Ring puckering of methylenecyclobutane

Let x measure the puckering of the four-membered ring in methylenecyclobutane (SMILES C=C1CCC1), as mass-weighted distance from planarity along a relaxed path, in units of 2.1 √u Å. In cm⁻¹, on the whole line,

H = −3.82 d²/dx² + V, V = −739.2x² + 400.4x⁴.

V was fitted to MP2/def2-TZVP energies for |x| ≤ 1.5 (rms error 2 cm⁻¹); the rounded numbers define H. Bound the lowest even and odd levels, E₀ and E₁, and their difference δ. All claims are about this model, not about experiment.

Bounds, including derived ones and any figure marked "at most", are rounded outwards (lower ones down, upper ones up). Widths, ratios and the percentage come from the printed numbers.

V has minima of −341.17 at x = ±0.961, with harmonic quantum 150.3. A tangent to V as a function of x² is an oscillator that lies under it:

V ≈ −342.22 + 1.1396x² + 400.4(x² − 0.9245)².

Dropping the last term gives E₀ ≥ −340.2, from −342.22 + √(3.82·1.1396). That falls short of the best upper bound below by 99% of the zero-point energy, 72.93. The tangent at x² = 0.935 gives E₁ ≥ −332.0, from −350.04 + 3√(3.82·9.548).

Bazley and Fox keep part of what was dropped: R² ≥ RPR for any projector P. For that take

V = −1297.296 + 702.24x² + 400.4(x² − 1.8)².

Its oscillator has states |n⟩ at −1297.296 + 51.7934(2n + 1), and R = x² − 1.8 has ⟨n|R|n⟩ = 0.03688(2n + 1) − 1.8 and ⟨n + 2|R|n⟩ = 0.03688√((n + 1)(n + 2)). The rest of V is 400.4R². With P on the first N states of a given parity, only finitely many levels move. For N = 1, R|0⟩ = −1.763|0⟩ + 0.05215|2⟩, so the even block is

[−0.8, −36.8; −36.8, −1037.2],

with lowest eigenvalue at least −1039; the first unmoved even level is −831.2. The smaller of the two bounds E₀, and is still below the tangent bound. Upper ends in the table are Ritz values in the same N + 1 states.

N | E₀ | E₁ | δ | width/final δ | time
1 | [−1039, −63] | [−936, −99] | [−873, 940] | 250000 | 8 ms
2 | [−833, −143] | [−731, −179] | [−588, 654] | 170000 | 8 ms
4 | [−432, −250] | [−341, −260] | [−91, 172] | 36000 | 8 ms
6 | [−269.6, −268.1] | [−269.4, −268.1] | [−1.3, 1.5] | 380 | 10 ms
8 | [−268.258, −268.239] | [−268.2414, −268.2346] | [−0.003, 0.024] | 3.7 | 10 ms
10 | [−268.24311, −268.24238] | [−268.235265, −268.235169] | [0.00711, 0.00795] | 0.12 | 20 ms
12 | [−268.242492, −268.242473] | [−268.2351833, −268.2351809] | [0.007289, 0.007312] | 0.0032 | 20 ms
14 | [−268.24247634, −268.24247600] | [−268.235181337, −268.235181250] | [0.00729466, 0.00729509] | 5.9×10⁻⁵ | 20 ms

The two brackets separate at N = 10. At N = 6 the lower bound on E₀ is off by at most 1.4 and the upper one by at most 0.15. The last row also gives E₂ in [−133.17175, −133.17173] and E₃ in [−132.47976, −132.47975]. Since E₀ < V(0) = 0, the ground state of methylenecyclobutane dips at planarity; the higher eigenvalues of the last row's matrices show that exactly 6 levels lie below the barrier. The splitting is 218.68 to 218.71 MHz. E₃ − E₂ is 95 times δ. The semiclassical estimate 150.3·exp(−8.739)/√(eπ) = 0.00824, with the barrier integral at the harmonic level, is 1.13 times δ.

With the same V and other masses, and R chosen afresh for each:

change | kinetic coefficient | N | E₀ | δ | lower end/0.00729466
D for H throughout | 2.53 | 18 | [−281.460, −281.459] | [0.00042021, 0.00042022] | 0.0576
T for H throughout | 1.9 | 18 | [−289.249, −289.248] | [4.0024×10⁻⁵, 4.0029×10⁻⁵] | 0.00549

Gaps and ratios use the printed bounds unless stated. Intermediate decimals and uncertified values are each rounded from full precision. The final bounds are the row N = 14, and the worked block is the row N = 1.